Stability against breakup of charges (−1, −1, −2, +3, +1) of masses (5, 5, 1.5, 1, 1)

Five point charges move in continuous three-dimensional space, with H = Σ pᵢ²/2mᵢ + Σᵢ<ⱼ qᵢqⱼ/rᵢⱼ and ħ = 1. Particles 1 to 5 have charges −1, −1, −2, +3, +1 and masses 5, 5, 1.5, 1, 1. E is the bottom of the spectrum, at zero total momentum, with identical particles symmetric in space. Labels such as 14 name groups of particles. Is there a bound state, and by how much?

All bounds are rounded outwards (lower ones down, upper ones up), with T rounded up. Percentages come from the printed numbers and, except the first trial function's, are rounded down.

By the HVZ theorem the continuum starts at the lowest breakup into two fragments. A trial energy proves binding only against lower bounds on those. A fragment with no attraction counts as 0, and a pair with attraction −g/r and ν = 1/mᵢ + 1/mⱼ has −g²/(2ν). Triples are bounded below by a verified local energy (Barta) or by their pairs, and quadruples by a splitting into triples. Upper bounds come from Gaussians or from their own breakups. Rounded outwards:
14, 24: g = 3, ν = 1.2, energy −3.75
15, 25: g = 1, ν = 1.2, energy [−0.4167, −0.4166]
34: g = 6, ν = 5/3, energy −10.8
35: g = 2, ν = 5/3, energy −1.2
124: [−6.8822, −6.8720], at least 83% below its pair 14
125: [−0.4525, −0.4507], at least 8.1% below its pair 15
134, 234: [−11.8509, −11.8301], at least 9.5% below its pair 34
135, 235: [−1.2015, −1.2000], not shown to be below its pair 35
145, 245: [−3.7548, −3.7500], not shown to be below its pair 14
345: [−10.8129, −10.8000], not shown to be below its pair 34
1234: [−12.3849, −11.9355]
1235: [−1.2023, −1.2000]
1245: [−6.9451, −6.8720]
1345, 2345: [−11.9503, −11.8301]

The breakups, up to symmetry, are:
fragments | their charges | energy
134 + 25 | 0, 0 | [−12.2676, −12.2467]
1234 + 5 | −1, +1 | [−12.3849, −11.9355]
1345 + 2 | +1, −1 | [−11.9503, −11.8301]
125 + 34 | −1, +1 | [−11.2525, −11.2507]
345 + 12 | +2, −2 | [−10.8129, −10.8000]
124 + 35 | +1, −1 | [−8.0822, −8.0720]
1245 + 3 | +2, −2 | [−6.9451, −6.8720]
135 + 24 | −2, +2 | [−4.9515, −4.9500]
145 + 23 | +3, −3 | [−3.7548, −3.7500]
1235 + 4 | −3, +3 | [−1.2023, −1.2000]
123 + 45 | −4, +4 | 0
The threshold is in [−12.3849, −12.2467]. If the lowest breakup has oppositely charged fragments, their 1/r tail binds them. So it's enough to get below the breakups whose fragments aren't oppositely charged, which lie at or above −12.2676 (134 + 25).

A first trial function is exp(−Σ aᵢⱼrᵢⱼ²), with a₁₄ = a₂₄ = 0.12, a₁₅ = a₂₅ = 0.079, a₃₄ = 3.6, a₃₅ = 0.017 and the rest zero. Its kinetic energy is (3/2)Σaν ≈ (3/2)(2 × 0.12 × 1.2 + 2 × 0.079 × 1.2 + 3.6 × 5/3 + 0.017 × 5/3) ≈ 9.76. Each ⟨1/r⟩ is √(8/(πΩ)), where Ω is the pair's resistance in a network of conductances aᵢⱼ: Ω₁₂ = 10.05, Ω₁₃ = Ω₂₃ = 6.673, Ω₁₄ = Ω₂₄ = 6.430, Ω₁₅ = Ω₂₅ = 8.266, Ω₃₄ = 0.2767, Ω₃₅ = 9.106, Ω₄₅ = 8.913. The potential energy is 0.5034 + 4 × 0.6177 − 6 × 0.6293 − 2 × 0.5550 − 6 × 3.034 − 2 × 0.5288 + 3 × 0.5345 ≈ −19.57. The total, about −9.81, is 21% short of −12.3849.

Sums of such Gaussians, symmetrized and with every aᵢⱼ locally optimized as a random search adds terms, under a growing cap on their widths, give in ball arithmetic the upper bounds U. Margins are relative, and rounded down.
Gaussians | U | margin below −12.3849 | below −12.2467 (no proof) | seconds
1 | −10.20 | −17.7% | −16.8% | 0.02
4 | −12.02 | −2.95% | −1.86% | 0.2
12 | −12.25 | −1.09% | 0.0269% | 0.8
35 | −12.3556 | −0.237% | 0.889% | 2.4
100 | −12.3799 | −0.0404% | 1.08% | 7.8
300 | −12.3845 | −0.00323% | 1.12% | 40

U first passes −12.2676 with 35 Gaussians, so the system is bound. But U doesn't get below −12.3849, so no least binding energy is proved. A separate splitting of H into triples gives E ≥ −13.508, so the binding energy is at most 1.27.

In the last trial state (⟨1/r⟩ is rounded so as to raise the energy, and ⟨r⟩ is uncertified):
pairs | qᵢqⱼ | ⟨1/r⟩ | ⟨r⟩ | ⟨r⟩ of the pair alone
12 | +1 | 0.91221 | 1.44 | –
13, 23 | +2 | 1.2808 | 1.12 | –
14, 24 | −3 | 1.5312 | 1.08 | 0.600
15, 25 | −1 | 0.76792 | 1.89 | 1.80
34 | −6 | 3.4480 | 0.441 | 0.417
35 | −2 | 0.66703 | 2.06 | 1.25
45 | +3 | 0.64711 | 2.06 | –
Its potential energy is thus V ≤ −24.768, and its kinetic energy is found to be T ≤ 1.4980/m₁ + 1.4980/m₂ + 6.2498/m₃ + 7.2297/m₄ + 0.38913/m₅. For other masses the same state, best dilated, gives E ≤ −V²/(4T). That proves binding if it's below each breakup whose fragments don't have opposite charges, since a 1/r tail binds any that do. For a fragment of three or more, lighter particles keep the lower bound, and ones f times as heavy at worst multiply it by f. For example:
change | T | E ≤ | those breakups ≥ | verdict
m₁ × 0.8 | 12.460 | −12.308 | −12.268 (134 + 25) | bound
m₁ × 1.25 | 12.325 | −12.443 | −15.231 (134 + 25) | undecided
m₃ × 0.8 | 13.427 | −11.422 | −12.268 (134 + 25) | undecided
m₃ × 1.25 | 11.552 | −13.275 | −15.231 (134 + 25) | undecided
m₄ × 0.8 | 14.192 | −10.806 | −12.268 (134 + 25) | undecided
m₄ × 1.25 | 10.939 | −14.019 | −15.231 (134 + 25) | undecided
m₅ × 0.8 | 12.482 | −12.286 | −12.196 (134 + 25) | bound
m₅ × 1.25 | 12.307 | −12.461 | −12.351 (134 + 25) | bound
m₁ and m₂ × 0.8 | 12.535 | −12.234 | −12.251 (134 + 25) | undecided
m₁ and m₂ × 1.25 | 12.265 | −12.504 | −15.245 (134 + 25) | undecided